Electrons at fillings 1/5, 4/11 and 3/5 of graphene's N = 2 Landau level, above a metal gate

Spin-polarized electrons on the infinite plane are confined to graphene's N = 2 Landau level, with ν particles per flux quantum. Lengths are in magnetic lengths ℓ, and energies in e²/ℓ. A metal plane at distance 1.5 gives each charge an opposite image. The pair potential is v(r) = 1/r − 1/√(r² + 9), with transform v̂(k) = 2π(1 − exp(−3k))/k. The level's form factor is F = 1 − (3/4)x + (1/16)x², with x = k². We bound ε, the least interaction energy per particle less the uniform mean field, in this projected model.

Bounds are rounded outwards: lower ones and their terms down, and upper ones (the trial states' energies) up. Gaps and percentages come from the printed numbers.

The guiding centres Rⱼ have a structure factor s = ⟨|Σⱼ exp(ik·Rⱼ)|²⟩/N ≥ 0, averaged over angles and without the mean density's peak. Write x = k² and [f] = ∫s f exp(−x/2) dx. A particle has on average aₘ = 2ν − 2(−1)ᵐ + [Lₘ] ≥ 0 partners of relative angular momentum m, with Laguerre's Lₘ(x). The statistics make aₘ = 0 for even m. Pairs of holes can't be negative in number either, so aₘ ≥ 8 − 4/ν for odd m. With U = (1 − (3/4)x + (1/16)x²)² v̂/(4π), ε = ε₀ + [U]/2, where ε₀ = −½∫U exp(−x/2) dx = −0.22774, rounded down. Since s ≥ 0, any W ≤ U has [W] ≤ [U]. A certificate is a W whose moment the constraints bound from below. Interval arithmetic proves each inequality for all x > 0.

Those are the pair constraints. For three-fermion operators O, ⟨O†O + OO†⟩ ≥ 0 gives matrix conditions on the same unknowns. T2 is for a pair with odd m and a hole with angular momentum j about it, up to some m + j. Its diagonal is aₘ/4 + [ψ] ≥ 1, where ψ = 2(i!/(i + l)!) xˡ Lᵢ⁽ˡ⁾(x)² exp(−x/2), i = min(m, j) and l = |m − j|. T1 is for three particles, up to some total angular momentum, and starts with 3a₁ + a₃ ≥ 16 − 16/(3ν).

ν = 1/5.
W = 0.1127L₀ + 0.0278L₁ + 0.0638L₂ + 0.0523L₃ + 0.0268L₄ + 0.0055L₅ = 0.2889 − 0.447x + 0.4365x²/2 − 0.2145x³/6 + 0.0543x⁴/24 − 0.0055x⁵/120 ≤ U

x | 0.5 | 1 | 1.5 | 2 | 4 | 5.7 | 10 | 13.8
U | 0.2554 | 0.0464 | 0.0001 | 0.0218 | 0.2494 | 0.3240 | 0.0099 | 0.8769
W | 0.1156 | 0.0266 | −0.0001 | 0.0166 | 0.2372 | 0.3238 | −0.0644 | 0.8461

So [W] = 0.2354 − 0.5778ν + 0.0278a₁ + 0.0523a₃ + 0.0055a₅, and ε ≥ −0.22774 + 0.05992 = −0.16782.

ν = 4/11.
W = 0.0685L₀ + 0.0444L₂ + 0.0389L₃ + 0.0197L₄ + 0.0025L₅ = 0.174 − 0.2968x + 0.3043x²/2 − 0.1427x³/6 + 0.0322x⁴/24 − 0.0025x⁵/120 ≤ U

x | 0.5 | 1 | 1.7 | 4 | 7.3 | 10 | 17
U | 0.2554 | 0.0464 | 0.0033 | 0.2494 | 0.2423 | 0.0099 | 4.832
W | 0.0607 | 0.0069 | 0.0032 | 0.2212 | 0.2415 | −0.0290 | 4.729

So [W] = 0.1824 − 0.348ν + 0.0389a₃ + 0.0025a₅, and ε ≥ −0.22774 + 0.02792 = −0.19982.

ν = 3/5.
W = 0.0666L₀ + 0.0432L₂ + 0.0374L₃ + 0.0188L₄ + 0.0022L₅ = 0.1682 − 0.2848x + 0.2902x²/2 − 0.1346x³/6 + 0.0298x⁴/24 − 0.0022x⁵/120 ≤ U

x | 0.5 | 1 | 1.7 | 4 | 7.7 | 10 | 18.1
U | 0.2554 | 0.0464 | 0.0033 | 0.2494 | 0.2060 | 0.0099 | 7.336
W | 0.0593 | 0.0073 | 0.0033 | 0.2140 | 0.2053 | −0.0198 | 7.177

So [W] = 0.02896 + 0.0374(a₃ − 4/3) + 0.0022(a₅ − 4/3), and ε ≥ −0.22774 + 0.01448 = −0.21326.

Upper bounds come from Hartree–Fock states. Uniform occupation gives νε₀, and each density wave adds its direct energy less its exchange. One crystal with nearly the same aₘ as another is left out.

State | ν = 1/5 | ν = 4/11 | ν = 3/5
uniform occupation | −0.0455 | −0.0828 | −0.1366
stripes | −0.1230 (period 5.5) | −0.1574 (period 5.5) | −0.1849 (period 5.5)
triangular Wigner crystal | −0.1450 | −0.1419 | −0.1707 (of holes)
triangular crystal of 2-particle bubbles | −0.1147 | −0.1669 | −0.1886 (of holes)
triangular crystal of 3-particle bubbles | – | −0.1503 | −0.1823 (of holes)
triangular crystal of 4-particle bubbles | – | −0.1234 | −0.1686 (of holes)

Optimized lower bounds follow, first from the pair constraints up to a given m, and last with one group of them left out.

Constraints | ν = 1/5 | ν = 4/11 | ν = 3/5 | Time
s ≥ 0 alone | −0.2278 | −0.2278 | −0.2278 | –
m ≤ 1 | −0.2278 | −0.2278 | −0.2278 | 0.03 s
m ≤ 3 | −0.2046 | −0.2190 | −0.2236 | 0.03 s
m ≤ 5 | −0.1676 | −0.1996 | −0.2132 | 0.04 s
m ≤ 7 | −0.1649 | −0.1988 | −0.2122 | 0.05 s
m ≤ 11 | −0.1649 | −0.1984 | −0.2120 | 0.06 s
m ≤ 15 | −0.1645 | −0.1981 | −0.2118 | 0.2 s
m ≤ 19 | −0.1642 | −0.1978 | −0.2117 | 0.2 s
pairs and T1 to 15 | −0.1642 | −0.1978 | −0.2104 | 0.3 s
pairs and T2 to 4 | −0.1642 | −0.1978 | −0.2116 | 0.2 s
pairs and T2 to 10 | −0.1636 | −0.1925 | −0.2068 | 0.6 s
pairs and T1 to 15 and T2 to 16 | −0.1614 | −0.1898 | −0.2047 | 1.0 s
m ≤ 19 without the statistics' zeros | −0.1645 | −0.1994 | −0.2130 | –
m ≤ 19 without aₘ ≥ 0 | −0.2254 | −0.2259 | −0.2117 | –
m ≤ 19 without hole pairs | – | – | −0.2265 | –

With gaps relative to the best trial state's gain over uniform occupation:
At ν = 1/5, −0.1614 ≤ ε ≤ −0.1450 (16%); T1 and T2 close 15% of the gap that pairs leave.
At ν = 4/11, −0.1898 ≤ ε ≤ −0.1669 (27%); T1 and T2 close 26% of the gap that pairs leave.
At ν = 3/5, −0.2047 ≤ ε ≤ −0.1886 (31%); T1 and T2 close 30% of the gap that pairs leave.

The first amplitudes at the relaxations' optima are uncertified, and 0 means under 0.0005.

m | 1 | 3 | 5 | 7
pseudopotential Vₘ | 0.172 | 0.146 | 0.0659 | 0.0375
ν = 1/5: aₘ with pair constraints | 0 | 0 | 0 | 0.83
with T1 and T2 | 0 | 0 | 0.24 | 1.43
in the best trial state | 0.01 | 0.17 | 0.70 | 1.39
ν = 4/11: aₘ with pair constraints | 1.00 | 0 | 0.65 | 5.37
with T1 and T2 | 1.03 | 0 | 2.06 | 1.64
in the best trial state | 1.08 | 0.58 | 1.38 | 1.85
ν = 3/5: aₘ with pair constraints | 2.15 | 1.33 | 2.14 | 4.72
with T1 and T2 | 2.15 | 1.40 | 3.03 | 2.29
in the best trial state | 2.09 | 1.90 | 2.45 | 2.71